Proving the ground-state spin of a dimer of e_g ions with three electrons as the hopping varies

The cluster has four orbitals and three electrons, with model parameters in eV:
- ion A: orbitals z² and x²−y² at ε = 0, with z² raised by 0.3; U = 3, J = 0.7
- ion B: orbitals z² and x²−y² at ε = −2, with z² raised by 0.3; U = 3, J = 0.7
Each atom has Σ εᵢnᵢ + U Σ nᵢ↑nᵢ↓, plus Kanamori's (U − 5J/2)nᵢnⱼ − 2J Sᵢ·Sⱼ + J(c†ᵢ↑c†ᵢ↓cⱼ↓cⱼ↑ + h.c.) for each pair of its orbitals. The hopping −t Σσ (c†ᵢσ cⱼσ + h.c.) has t = 1 for A(z²)–B(z²).

Let H(λ) be this Hamiltonian with every hopping multiplied by λ. E(S) is the finite model's lowest energy with three electrons and total spin S. Which spin is lowest at each point of 0.6 ≤ λ ≤ 1.2?

Lower bounds are rounded down, intervals where the spin is proved are rounded inwards, and those that contain a crossing outwards. Percentages come from the printed intervals.

Values on a grid prove nothing in between, but each E is a minimum of functions linear in λ, and so is concave. It therefore lies above the chord through any two lower bounds, between their points, and below the straight line ⟨H(λ)⟩ of any one trial state, whose slope is that state's hopping energy per unit λ. The lower bounds below come from verified Cholesky factorizations (the numbers of multiplets are 20 for S = 1/2 and four for S = 3/2; 0.02 s in all), and the lines from the lowest state at each point, rounded upwards.

λ | E(1/2) ≥ | line above E(1/2) | E(3/2) ≥ | line above E(3/2)
0.6 | −2.9198 | −2.6888 − 0.3849λ | −2.9662 | −2.6574 − 0.5144λ
0.8 | −3.0640 | −2.0341 − 1.2873λ | −3.0807 | −2.5808 − 0.6246λ
0.825 | −3.0965 | −2.0134 − 1.3127λ | −3.0964 | −2.5713 − 0.6363λ
1.2 | −3.6464 | −1.738 − 1.5902λ | −3.3621 | −2.4401 − 0.7682λ

The lines above E(3/2) from λ = 0.6 and 0.8 meet at λ ≈ 0.6951, at a height of −3.0150. The rival chord, under E(1/2), is at −2.9884 there and clears both ends too, so S = 3/2 on that whole interval. The points were chosen one at a time, each near the middle of a long stretch that was still open. Using every interval's chords and the lines from its two ends, they decide this much:

point added | proved | share of the range left open
0.6 and 1.2 | S = 3/2 on (0.6, 0.666); S = 1/2 on (0.895, 1.2) | 38%
0.8 | S = 3/2 on (0.6, 0.819); S = 1/2 on (0.829, 1.2) | 1.7%
0.825 | S = 3/2 on (0.6, 0.8246); S = 1/2 on (0.8251, 1.2) | 0.083%

The quartet and the doublet cross somewhere in 0.8246 ≤ λ ≤ 0.8251. At λ = 0.825 their lines' slopes are −0.6363 and −1.3127, so raising λ favours the doublet.